Sums of squares for a spin-½ chain with XIX, XZ, ZX and YY terms

Each site n ∈ ℤ has a spin ½, with Pauli matrices Xₙ, Yₙ, Zₙ, and

H = Σₙ [XₙXₙ₊₂ + 1.5 (XₙZₙ₊₁ + ZₙXₙ₊₁) + YₙYₙ₊₁].

Bound the ground-state energy per site, e, by writing H as a constant plus squares.

Bounds are rounded outwards (lower ones down, upper ones up), but values after ≈ are rounded to the nearest. Gaps come from the printed numbers.

Term by term, e ≥ −5. Anticommuting terms do better, with a term shared among its translates where that helps: (0.75X₁Z₂ + 0.75X₂Z₃)² = 1.125 and (X₁X₃ + 1.5Z₁X₂ + Y₂Y₃)² = 4.25, so e ≥ −√1.125 − √4.25 ≥ −3.123.

A square A†A has a nonnegative mean, and a Pauli string's lies in [−1, 1]. Write ≃ for equality once summed over translates.
A = 7 + 5X₁Z₂ + 5Y₁Y₂ + 4X₂Z₃ + 6Z₂X₃ + 4X₁X₃ has A†A = 167 + 118X₁Z₂ + 70Y₁Y₂ + 50Z₁X₂ + 56X₂Z₃ + 48Y₂Y₃ + 124Z₂X₃ + 116X₁X₃ ≃ 167 + 174X₁Z₂ + 118Y₁Y₂ + 174Z₁X₂ + 116X₁X₃.
The summand of H is then ≃ (1/116) A†A − 167/116 − (1/58) Y₁Y₂, so e ≥ −167/116 − 1/58 = −169/116 ≈ −1.4569.

A better choice:
B = 6 + 5X₁Z₂ + 3Z₁X₂ + 2X₂Z₃ + 3Y₂Y₃ + 5Z₂X₃ + 4X₁X₃ has B†B = 124 + 100X₁Z₂ + 30Y₁Y₂ + 36Z₁X₂ + 54X₂Z₃ + 56Y₂Y₃ + 112Z₂X₃ + 98X₁X₃ + 12Z₁Z₃ ≃ 124 + 154X₁Z₂ + 86Y₁Y₂ + 148Z₁X₂ + 98X₁X₃ + 12Z₁Z₃.
C = 6 + 3X₂Z₃ + 2Z₂X₃ + 3X₃Z₄ + 4Y₃Y₄ + 4Z₃X₄ − 2Z₁Z₃ + 4X₃X₅ has C†C = 110 − 12Z₁X₂ + 36X₂Z₃ + 12Y₂Y₃ + 24Z₂X₃ + 68X₃Z₄ + 72Y₃Y₄ + 72Z₃X₄ + 24Z₄X₅ − 24Z₁Z₃ + 24X₂X₄ + 12Z₂Z₄ + 48X₃X₅ − 16Z₁X₄ + 16Z₂X₅ ≃ 110 + 104X₁Z₂ + 84Y₁Y₂ + 108Z₁X₂ + 72X₁X₃ − 12Z₁Z₃.
The summand of H is then ≃ (3/512) B†B + (3/512) C†C − 351/256 − (3/256) X₁Z₂ + (1/256) Y₁Y₂ + (1/256) X₁X₃, so e ≥ −351/256 − 3/256 − 1/256 − 1/256 = −89/64 ≈ −1.3906.

A better choice:
D = 8 + 7X₁Z₂ + 3Y₁Y₂ + 3Z₁X₂ + 4X₂Z₃ + 3Y₂Y₃ + 7Z₂X₃ + 6X₁X₃ has D†D = 241 + 214X₁Z₂ + 90Y₁Y₂ + 90Z₁X₂ + 106X₂Z₃ + 104Y₂Y₃ + 220Z₂X₃ + 194X₁X₃ + 18Y₁Y₃ + 24Z₁Z₃ ≃ 241 + 320X₁Z₂ + 194Y₁Y₂ + 310Z₁X₂ + 194X₁X₃ + 18Y₁Y₃ + 24Z₁Z₃.
E = 12 + 7X₂Z₃ + 4Y₂Y₃ + 3Z₂X₃ + 5X₃Z₄ + 5Y₃Y₄ + 8Z₃X₄ − 4Z₁Z₃ + 7X₃X₅ has E†E = 397 − 56Z₁X₂ + 192X₂Z₃ + 138Y₂Y₃ + 128Z₂X₃ + 200X₃Z₄ + 200Y₃Y₄ + 242Z₃X₄ + 70Z₄X₅ − 96Z₁Z₃ + 112X₂X₄ + 40Y₂Y₄ + 30Z₂Z₄ + 168X₃X₅ − 64Z₁X₄ + 42Z₂X₅ ≃ 397 + 392X₁Z₂ + 338Y₁Y₂ + 384Z₁X₂ + 280X₁X₃ + 40Y₁Y₃ − 66Z₁Z₃ − 22Z₁X₄.
F = 11 + 6X₂Z₃ + 4Y₂Y₃ + 3Z₂X₃ + 3X₃Z₄ + 6Z₃X₄ − 5Y₁Y₃ − Z₁Z₃ + 6X₃X₅ has F†F = 289 − 40Y₁Y₂ − 12Z₁X₂ + 156X₂Z₃ + 124Y₂Y₃ + 114Z₂X₃ + 66X₃Z₄ + 36Y₃Y₄ + 132Z₃X₄ + 36Z₄X₅ − 10X₁X₃ − 110Y₁Y₃ − 22Z₁Z₃ + 72X₂X₄ + 18Z₂Z₄ + 132X₃X₅ − 12Z₁X₄ + 36Z₂X₅ ≃ 289 + 222X₁Z₂ + 120Y₁Y₂ + 270Z₁X₂ + 194X₁X₃ − 110Y₁Y₃ − 4Z₁Z₃ + 24Z₁X₄.
The summand of H is then ≃ 0.0029 D†D + 0.001 E†E + 0.00081 F†F − 1.32999 + 0.00018 X₁Z₂ + 0.0022 Y₁Y₂ − 0.0017 Z₁X₂ + 0.00026 X₁X₃ − 0.0031 Y₁Y₃ − 0.00036 Z₁Z₃ + 0.00256 Z₁X₄, so e ≥ −1.34035, after subtracting the sizes of the leftover strings.

Matrix-product states of bond dimension χ give e ≤ −1.139 (χ = 2), −1.174 (χ = 4), −1.183 (χ = 8) and −1.185 (χ = 16 to 32). From its unrounded means, the best has ⟨D†D⟩ = 18, ⟨E†E⟩ = 50 and ⟨F†F⟩ = 54.6. With their weights these contribute 0.052 + 0.050 + 0.044 = 0.146 to its excess of about 0.155 over −1.34035, and the leftover strings the rest. The best product state found has −1.081, which puts the correlation energy at about 0.104. Gaps to −1.185 below are fractions of that.

A semidefinite program finds the best squares built from all strings, of limited length, in a window of sites, with leftover terms of H bounded by their size:

most factors | most sites spanned | window | strings | e ≥ | gap | time
1 | 1 | 4 | 13 | −3.12501 | 19× | 0.01 s
1 | 1 | 12 | 37 | −3.12501 | 19× | 0.01 s
2 | 2 | 4 | 40 | −1.427 | 233% | 0.01 s
2 | 2 | 10 | 112 | −1.387 | 194% | 0.04 s
2 | 3 | 6 | 100 | −1.307 | 117% | 0.04 s
3 | 3 | 4 | 112 | −1.415 | 221% | 0.03 s
3 | 3 | 6 | 208 | −1.244 | 57% | 0.2 s
2 | 3 | 10 | 184 | −1.282 | 93% | 0.2 s
3 | 3 | 8 | 304 | −1.235 | 48% | 0.6 s
3 | 3 | 12 | 496 | −1.229 | 42% | 4 s
3 | 4 | 6 | 397 | −1.229 | 42% | 0.8 s
4 | 4 | 6 | 640 | −1.229 | 42% | 2 s

So −1.229 ≤ e ≤ −1.185. The lower bound comes from the row (3, 4, 6), by a separate certificate that is not printed.

uncertified mean | best row's optimum | trial state
XₙXₙ₊₂ | −0.116 | −0.271
XₙZₙ₊₁ | −0.332 | −0.209
ZₙXₙ₊₁ | −0.332 | −0.209
YₙYₙ₊₁ | −0.116 | −0.287
YₙYₙ₊₂ | 0.315 | 0.372
ZₙZₙ₊₂ | 0.567 | 0.423
ZₙXₙ₊₃ | −0.116 | −0.080